Closed-walk bounds for the Kitaev model on a 2/5-depleted square lattice, K = (3, 1, 3, 2)

Spins 1/2, with their three Pauli matrices Γ, sit on an infinite square lattice with 2/5 of its sites removed. Its 2D cell has six sites (A1, A2, B1, B2, C, D), and C(1,−1) is C shifted by (1,−1) cells. Each cell's seven bonds form four symmetry classes:
class 1, K₁ = 3: A1–A2 (making dimers)
class 2, K₂ = 1: A1–B1, A2–B2 (making dimers)
class 3, K₃ = 3: B1–C, B2–C(1,−1) (making three-site paths)
class 4, K₄ = 2: A1–D(−1,0), A2–D (making three-site paths)
A site uses a different Γ for each of its bonds in H = Σ K ΓᵢΓⱼ. Bound the ground-state energy per site, e, without assuming a flux sector.

Bounds are rounded outwards (lower ones down, upper ones up). Gaps come from the printed bounds.

Kitaev's mapping turns H into free Majorana fermions with conserved bond signs uᵢⱼ = −uⱼᵢ = ±1. For the best signs, e = −⟨|ε|⟩/2, averaged over the eigenvalues ε of Mᵢⱼ = iKuᵢⱼ. Row sums show |ε| ≤ 6. The moments μₙ = ⟨εⁿ⟩ count closed walks, and odd loops cancel against their reverses. Let w₁ be the mean product of iu around these loops, from −1 (π flux) to 1:
w₁: A1–A2–D–A1(1,0)–B1(1,0)–C(1,0)–B2(0,1)–A2(0,1)–A1(0,1)–D(−1,1)–A2(−1,1)–B2(−1,1)–C–B1, one 14-site loop a cell
With ΣK² = 14 at A1, 10 at B1, 18 at C and 8 at D,
  μ₂ = 37/3
  μ₄ = 703/3
  μ₆ = 14338/3
  μ₈ = 304975/3
  μ₁₀ = 6690502/3
  μ₁₂ = 150329926/3
  μ₁₄ = 3442523716/3 + 54432w₁
  μ₁₆ = 80050059631/3 + 6345216w₁
  μ₁₈ = 1884894409918/3 + 436770144w₁

Cauchy–Schwarz gives e ≥ −√μ₂/2 ≥ −1.7560. An even polynomial that touches t = |ε| from above at 3/2 and 9/2 uses more:
  124659 + 76140t² − 3312t⁴ + 64t⁶ − 186624t = (2t − 3)²(2t − 9)²(171 + 48t + 4t²) ≥ 0.
Averaging gives 186624⟨|ε|⟩ ≤ 1780453/3 for any flux. So e ≥ −1780453/1119744 > −1.5901.

For a trial sector, take u = 1 along each bond as listed, but −1 on A2–D, repeated in every cell. Then w₁ = 1, and this sector has μ₄ = 703/3 and μ₆ = 14338/3. Hölder's inequality gives e ≤ −√(μ₂³/μ₄)/2 ≤ −1.4147, and polynomials under |ε| of degree 8, 12, 16, 20 and 60 give −1.4681, −1.4878, −1.5003, −1.5046 and −1.5172. An uncertified band sum is −1.5200.

Any even polynomial above |ε| on [0, 6] bounds e from below once every loop is given its worst flux. A linear program picks one of each degree, and Sturm's theorem checks it. The last two columns describe the uncertified optimum, and like the gap they use the loop relations.
degree | loop types | e ≥ | with loop relations | relative gap to −1.5172 | touches at t | w₁
2 | 0 | −1.7560 | −1.7560 | 16% | 3.5 | –
4 | 0 | −1.6818 | −1.6818 | 11% | 3.0, 6.0 | –
6 | 0 | −1.5899 | −1.5899 | 4.8% | 1.5, 4.5 | –
8 | 0 | −1.5741 | −1.5741 | 3.8% | 1.3, 4.4, 6.0 | –
10 | 0 | −1.5501 | −1.5501 | 2.2% | 0.9, 3.8, 4.8 | –
12 | 0 | −1.5464 | −1.5464 | 1.9% | 0.8, 3.7, 4.8, 6.0 | –
14 | 1 | −1.5403 | −1.5403 | 1.5% | 0.7, 3.1, 4.3, 5.0 | 1
16 | 1 | −1.5388 | −1.5388 | 1.4% | 0.7, 2.9, 4.1, 4.9, 6.0 | 1
18 | 1 | −1.5344 | −1.5344 | 1.1% | 0.6, 2.2, 3.7, 4.5, 5.0 | 1
20 | 2 | −1.5331 | −1.5330 | 1.0% | 0.5, 2.0, 3.6, 4.5, 5.0, 6.0 | 1
The 2 loop relations at degree 20 are the linear inequalities that follow when two loops' signs fix that of a third.

The best lower bound is the table's entry for degree 20 with loop relations, from a separate polynomial that isn't printed. So −1.5330 ≤ e ≤ −1.5172. The 0.0158 between the bounds is too wide for this energy argument to fix the sign of w₁.